Certified bond orders and spin densities of a square pyramid in the Hubbard model

The five sites have one orbital each, and the eight bonds are 1–2–3–4–5, 1–4, 1–5, 2–5 and 3–5. The Hamiltonian is H = −t Σ hᵢⱼ + U Σ nᵢ↑nᵢ↓, where hᵢⱼ = Σσ (c†ᵢσ cⱼσ + h.c.) hops along a bond. Here t = 1 and U = 2, so energies are in units of t.

Consider the lowest state of this finite lattice model with three electrons and total spin S = Sᶻ = 1/2, or the equal mixture if there are several. We bound its expectation values of nine local operators X, such as h₁₅, Sᶻ₁, n₁↑n₁↓ and S₁·S₅. A bond's order is ⟨hᵢⱼ⟩/2.

Bounds are rounded outwards (lower ones down, upper ones up). Ratios and percentages come from the printed numbers.

The one-electron levels are −3.236, 0 (twice), 1.236 and 2, so three free electrons leave an open shell, with one in the two orbitals at 0. A numerical eigenvector of spin 1/2 over 50 determinants shows that the lowest doublet has ⟨H⟩ ≤ −5.8291, against −5.7360 for the best determinant found, a correlation energy of 0.0931. So that doublet's ⟨X⟩ lies between the least and greatest values over all moments that obey its ceiling on ⟨H⟩, make ⟨A†B⟩ a positive semidefinite matrix, and have ⟨A†Z⟩ = 0 for Z = Σnᵢ − 3 and the total Sᶻ − 1/2 and S⁺. Operators that lead to an impossible sector are set to annihilate the state. They are also invariant under the eight permutations of the sites that preserve H. A and B run over 1, cᵢσ, nᵢ, nᵢ↑nᵢ↓, cᵢ↑cᵢ↓ and the spins Sᵢ and the families below, together with adjoints, spin-rotated images and i ↔ j.

level | added | moments | ⟨H⟩ ≥ | room under the ceiling | room/correlation energy | seconds for all X
1 | nᵢ↓cᵢ↑ on the 5 sites | 53 | −5.9054 | 0.0763 | 82% | 0.7
2 | Sᶻᵢcⱼ↑ + S⁻ᵢcⱼ↓ on the 8 bonds; Sᶻᵢcₖ↑ + S⁻ᵢcₖ↓ on the 2 pairs i, k two bonds apart | 137 | −5.8478 | 0.0187 | 20% | 2.0
3 | c†ᵢσ cⱼσ′ and cᵢσ cⱼσ′ on the 8 bonds; c†ⱼ↓cᵢ↑cᵢ↓ on the 8 bonds; nᵢcⱼ↑ on the 8 bonds | 312 | −5.8301 | 0.0010 | 1.1% | 8.6
4 | stationarity conditions, ⟨[H, A†B]⟩ = 0, true of any eigenstate, for A and B of the form cᵢ↑ or nᵢ↓cᵢ↑ | 312 | −5.8301 | 0.0010 | 1.1% | 8.0

Each end of each interval on ⟨X⟩ has its own verified certificate.

X | level 1 | level 2 | level 3 | level 4 | symmetry-averaged trial state
h₁₂ | [0.632, 0.782] | [0.668, 0.744] | [0.6972, 0.7146] | [0.7057, 0.7064] | 0.7059
h₁₅ | [0.772, 0.936] | [0.838, 0.915] | [0.8729, 0.8903] | [0.8815, 0.8824] | 0.8823
h₁₅ − h₁₂ | [−0.01, 0.30] | [0.097, 0.243] | [0.1591, 0.1923] | [0.1752, 0.1765] | 0.1764
Sᶻ₁ | [0.104, 0.150] | [0.121, 0.135] | [0.1281, 0.1308] | [0.1293, 0.1296] | 0.1295
Sᶻ₅ | [−0.100, 0.084] | [−0.039, 0.014] | [−0.0230, −0.0124] | [−0.0181, −0.0173] | −0.0179
n₁↑n₁↓ | [0.016, 0.063] | [0.037, 0.060] | [0.0483, 0.0534] | [0.0508, 0.0513] | 0.0512
n₅↑n₅↓ | [0.016, 0.110] | [0.034, 0.081] | [0.0518, 0.0625] | [0.0570, 0.0575] | 0.0572
S₁·S₂ | [−0.28, 0.06] | [−0.082, −0.047] | [−0.0616, −0.0551] | [−0.0589, −0.0574] | −0.0580
S₁·S₅ | [−0.128, −0.046] | [−0.105, −0.073] | [−0.0932, −0.0865] | [−0.0901, −0.0897] | −0.0899

Level 2 proves that ⟨h₁₅⟩ > ⟨h₁₂⟩. Level 3 proves that the spin density on site 5 is negative. Subtracting level 4's intervals of h₁₅ and h₁₂ would give [0.1751, 0.1767], 1.23 times as wide as bounding the difference itself.

A worse trial state raises the ceiling. At level 3 the interval for h₁₂ then grows like this:

ceiling raised by | room | interval | width/√room
0 | 0.0010 | [0.6972, 0.7146] | 0.55
0.001 | 0.0020 | [0.6935, 0.7182] | 0.55
0.003 | 0.0040 | [0.6883, 0.7233] | 0.55
0.01 | 0.0110 | [0.6766, 0.7346] | 0.55

From the first row to the third, the width goes as the room to the power 0.50, near the ½ expected if the least energy at fixed ⟨X⟩ is quadratic in ⟨X⟩.